Three lower bounds compared for a hindered plane rotor

(a) A plane rotor has H = −d²/dθ² + V with V = −(1/2) cos θ + (1/5) cos 2θ, on 2π-periodic functions and in units of its rotational constant. E₀ is its lowest energy. Bound E₀ by a solvable potential, by a factorization and by Temple's inequality.
(b) As in (a), with V = −(1/2) cos θ + (1/2) cos 2θ.

Bounds are rounded outwards (lower ones down, upper ones up), and energy variances are rounded up. Gaps, percentages and ratios of misses come from the rounded numbers as printed.

(a) The ground state has no node, so work among states even in θ. With c = cos θ ∈ [−1, 1], V = 2c²/5 − c/2 − 1/5.

Without V, level n is n². Since
  V + 3/8 = 2c²/5 − c/2 + 7/40 = (2/5)(c − 5/8)² + 3/160 ≥ 0
min–max gives E₀ ≥ −3/8.

For real W(θ), integrating ‖ψ′ + Wψ‖² by parts gives H = A†A + U, with A = d/dθ + W and U = V + W′ − W². As A†A ≥ 0, E₀ ≥ inf U, and a number lies under U if the difference can be written with no negative term. With W = (bc + a) sin θ, U = b²c⁴ + 2abc³ + (a² − b² + 2b + 2/5)c² + (−2ab + a − 1/2)c − a² − b − 1/5, and inf U is largest near a = 0.372 and b = −0.206. For W = (7/20 − 3c/16) sin θ,
  W′ = −3c²/8 + 7c/20 + 3/16 and W² = −9c⁴/256 + 21c³/160 − 559c²/6400 − 21c/160 + 49/400
  U = 9c⁴/256 − 21c³/160 + 719c²/6400 − 3c/160 − 27/200
  U + 11/80 = (1 − c)[(169/6400)(c − 4/13)² + c²(223/3200 − 9c/256)] ≥ 0
so E₀ ≥ −11/80 = −0.1375.

Let E₁ be the next level in this sector. Without V, level n is n². Since
  V + 3/8 = 2c²/5 − c/2 + 7/40 = (2/5)(c − 5/8)² + 3/160 ≥ 0
min–max gives E₁ ≥ 1 − 3/8 = 5/8. If E₁ ≥ ρ, then (H − E₀)(H − ρ) ≥ 0, so a state of mean energy η < ρ and variance σ² gives Temple's bounds η − σ²/(ρ − η) ≤ E₀ ≤ η.

For ψ = 1 + 3c/8 − c²/16, Hψ = −c⁴/40 + 29c³/160 − c²/40 − c/5 − 3/40. Averaging over the normalized measure, ⟨cⁿ⁺²⟩/⟨cⁿ⟩ = (n + 1)/(n + 2) and odd moments vanish, so ⟨c²⟩ = 1/2, ⟨c⁴⟩ = 3/8, ⟨c⁶⟩ = 5/16 and ⟨c⁸⟩ = 35/128. Then
  ‖ψ‖² = ⟨c⁴/256 − 3c³/64 + c²/64 + 3c/4 + 1⟩ = 3/2048 + 1/128 + 1 = 2067/2048
  (ψ, Hψ) = ⟨c⁶/640 − 53c⁵/2560 + 57c⁴/1280 + 59c³/320 − 61c²/640 − 73c/320 − 3/40⟩ = 1/2048 + 171/10240 − 61/1280 − 3/40 = −27/256
  ‖Hψ‖² = ⟨c⁸/1600 − 29c⁷/3200 + 873c⁶/25600 + 3c⁵/3200 − 109c⁴/1600 − 11c³/640 + 7c²/160 + 3c/100 + 9/1600⟩ = 7/40960 + 873/81920 − 327/12800 + 7/320 + 9/1600 = 1047/81920
so η = (−27/256)/(2067/2048) = −72/689 and σ² = (1047/81920)/(2067/2048) − (72/689)² < 0.00175. Thus E₀ ≥ −72/689 − 0.00175/(5/8 + 72/689) > −0.10690.

So −0.10690 ≤ E₀ ≤ −0.10449, a gap of 0.96% of the zero-point energy (0.251). Numerically (uncertified) E₀ ≈ −0.104999. On the same scale the lower bounds −0.37500, −0.13750 and −0.10690 miss it by 108%, 13% and 0.76%, and the upper by 0.20%. Here Temple's inequality comes 0.032501/0.001901 ≈ 17 times closer than the factorization.

(b) With c = cos θ ∈ [−1, 1], V = c² − c/2 − 1/2.

Without V, level n is n². Since
  V + 9/16 = c² − c/2 + 1/16 = (c − 1/4)² ≥ 0
min–max gives E₀ ≥ −9/16.

With W = (bc + a) sin θ, U = b²c⁴ + 2abc³ + (a² − b² + 2b + 1)c² + (−2ab + a − 1/2)c − a² − b − 1/2, and inf U is largest near a = 0.295 and b = −0.444. For W = (3/10 − 9c/20) sin θ,
  W′ = −9c²/10 + 3c/10 + 9/20 and W² = −81c⁴/400 + 27c³/100 + 9c²/80 − 27c/100 + 9/100
  U = 81c⁴/400 − 27c³/100 − c²/80 + 7c/100 − 7/50
  U + 4/25 = (81/400)(c² − 2c/3 − 1/4)² + (c + 1)(3/800 − c/800) + 23/6400 ≥ 0
so E₀ ≥ −4/25 = −0.16.

Without V, level n is n². Since
  V + 9/16 = c² − c/2 + 1/16 = (c − 1/4)² ≥ 0
min–max gives E₁ ≥ 1 − 9/16 = 7/16 > 5/12.

For ψ = 1 + c/3 − c²/6, Hψ = −c⁴/6 + 5c³/12 + c²/4 − c/3 − 1/6. Averaging over the normalized measure, ⟨cⁿ⁺²⟩/⟨cⁿ⟩ = (n + 1)/(n + 2) and odd moments vanish, so ⟨c²⟩ = 1/2, ⟨c⁴⟩ = 3/8, ⟨c⁶⟩ = 5/16 and ⟨c⁸⟩ = 35/128. Then
  ‖ψ‖² = ⟨c⁴/36 − c³/9 − 2c²/9 + 2c/3 + 1⟩ = 1/96 − 1/9 + 1 = 259/288
  (ψ, Hψ) = ⟨c⁶/36 − c⁵/8 − 5c⁴/72 + 5c³/9 + c²/6 − 7c/18 − 1/6⟩ = 5/576 − 5/192 + 1/12 − 1/6 = −29/288
  ‖Hψ‖² = ⟨c⁸/36 − 5c⁷/36 + 13c⁶/144 + 23c⁵/72 − 23c⁴/144 − 11c³/36 + c²/36 + c/9 + 1/36⟩ = 35/4608 + 65/2304 − 23/384 + 1/72 + 1/36 = 9/512
so η = (−29/288)/(259/288) = −29/259 and σ² = (9/512)/(259/288) − (29/259)² < 0.00701. Thus E₀ ≥ −29/259 − 0.00701/(5/12 + 29/259) > −0.1253.

So −0.1253 ≤ E₀ ≤ −0.1119, a gap of 3.0% of the zero-point energy (0.450). Numerically (uncertified) E₀ ≈ −0.11292. On the same scale the lower bounds −0.5625, −0.1600 and −0.1253 miss it by 100%, 10% and 2.8%, and the upper by 0.23%. Here Temple's inequality comes 0.04708/0.01238 ≈ 3.8 times closer than the factorization.